Consistent marginals for the spin-5/2 Ising chain with rhombic anisotropy, a field along z and a Dzyaloshinskii–Moriya term

Each site n ∈ ℤ has a spin Sₙ of length 5/2 (ħ = 1), and

H = Σₙ [−SˣₙSˣₙ₊₁ − [(Sˣₙ)² − (Sʸₙ)²] − 5 Sᶻₙ + 0.25 (SᶻₙSˣₙ₊₁ − SˣₙSᶻₙ₊₁)].

Bound the ground-state energy per site, e, by requiring a cluster's density matrix to look translation invariant.

Gaps and percentages come from the printed, rounded numbers, unless stated otherwise.

On S₁S₂, sharing each term equally among its copies gives

K = −Sˣ₁Sˣ₂ − (1/2) [(Sˣ₁)² − (Sʸ₁)² + (Sˣ₂)² − (Sʸ₂)²] − (5/2) (Sᶻ₁ + Sᶻ₂) + (1/4) (Sᶻ₁Sˣ₂ − Sˣ₁Sᶻ₂),

whose translates add up to H. The lowest of the 36 levels of K is −15.4144. So e ≥ −15.415 (bounds are verified and rounded outwards). Averaged over translations, the true state has the same reduced density matrix (marginal) on S₁ and S₂, and minimizing ⟨K⟩ under that condition raises the bound to −15.179. To see what matters, each row below requires one more operator to have the same mean on all its copies in the cluster. Each was picked for its gain and simplicity, from up to 13 tried at that step. Any last rows that gained almost nothing are left out.

operator | copies' means in the previous optimal density matrix | e ≥ | part of the full gain so far
Sˣₙ | 0.24, −0.24 | −15.189 | 96%

The multipliers of these conditions add terms that cancel between translates. Rounded, they give the certificate

K′ = −Sˣ₁Sˣ₂ − 0.5 [(Sˣ₁)² − (Sʸ₁)²] − 0.5 [(Sˣ₂)² − (Sʸ₂)²] − 2.5 Sᶻ₁ − 2.5 Sᶻ₂ + 0.25 (Sᶻ₁Sˣ₂ − Sˣ₁Sᶻ₂) + Sˣ₁ − Sˣ₂.

The lowest of the 36 levels of K′ is −15.1903. So e ≥ −15.191. The last row's −15.189 uses the multipliers before rounding, and the full −15.179 uses all the conditions, in separate certificates.

On S₁S₂S₃, equal shares give −15.276, and equal marginals on S₁S₂ and S₂S₃ give −15.036.

operator | copies' means in the previous optimal density matrix | e ≥ | part of the full gain so far | lost if only this row is dropped (from unrounded values)
Sˣₙ | 0.32, 0.00, −0.32 | −15.144 | 55% | 62%
(Sᶻₙ)³ | 8.54, 6.31, 8.54 | −15.055 | 92% | 0.2%
SᶻₙSˣₙ₊₁ | −0.07, 0.02 | −15.053 | 93% | 2%
(Sˣₙ)² | 4.445, 4.411, 4.447 | −15.051 | 94% | 0.3%
Sᶻₙ | 1.537, 1.527, 1.537 | −15.047 | 95% | 4%
(Sˣₙ)² − (Sʸₙ)² | 3.632, 3.605, 3.629 | −15.042 | 98% | 2%

Rounded, the multipliers of these conditions give

K″ = −0.5 Sˣ₁Sˣ₂ − 0.5 Sˣ₂Sˣ₃ − 0.12 [(Sˣ₁)² − (Sʸ₁)²] − 0.7 [(Sˣ₂)² − (Sʸ₂)²] − 0.18 [(Sˣ₃)² − (Sʸ₃)²] − 0.48 Sᶻ₁ − 3.68 Sᶻ₂ − 0.84 Sᶻ₃ + 0.125 (Sᶻ₁Sˣ₂ − Sˣ₁Sᶻ₂) + 0.125 (Sᶻ₂Sˣ₃ − Sˣ₂Sᶻ₃) + 0.32 Sˣ₁ + 0.28 Sˣ₂ − 0.6 Sˣ₃ − 0.04 (Sᶻ₁)³ + 0.06 (Sᶻ₂)³ − 0.02 (Sᶻ₃)³ − 0.08 Sᶻ₁Sˣ₂ + 0.08 Sᶻ₂Sˣ₃ + 0.12 (Sˣ₁)² − 0.18 (Sˣ₂)² + 0.06 (Sˣ₃)².

The lowest of the 216 levels of K″ is −15.0454. So e ≥ −15.046. The last row's −15.042 uses the multipliers before rounding, and the full −15.036 uses all the conditions, in separate certificates.

Matrix-product states of bond dimension χ give e ≤ −14.989 (χ = 2 to 32). The best product state found has −14.9641, so the correlation energy is about 0.0249. The table's three lower bounds impose no condition, equal means for the terms of H, and equal marginals. The gap from the third to −14.989 is given relative to the correlation energy.

cluster | states | no condition | terms of H | marginals | gap | time
S₁S₂ | 36 | −15.415 | −15.415 | −15.179 | 763% | 0.03 s
S₁S₂S₃ | 216 | −15.276 | −15.205 | −15.036 | 189% | 1 s

Hence −15.036 ≤ e ≤ −14.989. The lower bound comes from the marginals on S₁S₂S₃, by a separate certificate that is not printed. On S₁S₂S₃, operators outside H close 78% of the gap left at −15.205.

uncertified mean (a selection) | optimum on 2 spins | on 3 | trial state
SˣₙSˣₙ₊₁ | 3.598 | 3.785 | 3.971
(Sˣₙ)² − (Sʸₙ)² | 3.515 | 3.611 | 3.687
Sᶻₙ | 1.613 | 1.528 | 1.466
SᶻₙSˣₙ₊₁ − SˣₙSᶻₙ₊₁ | 0.000 | −0.003 | −0.003

The optimum has entropy under 0.01 bits on S₁S₂ but 0.91 on S₁, a drop that no translation-invariant state can have. On S₁S₂S₃ the drop is 0.97 bits.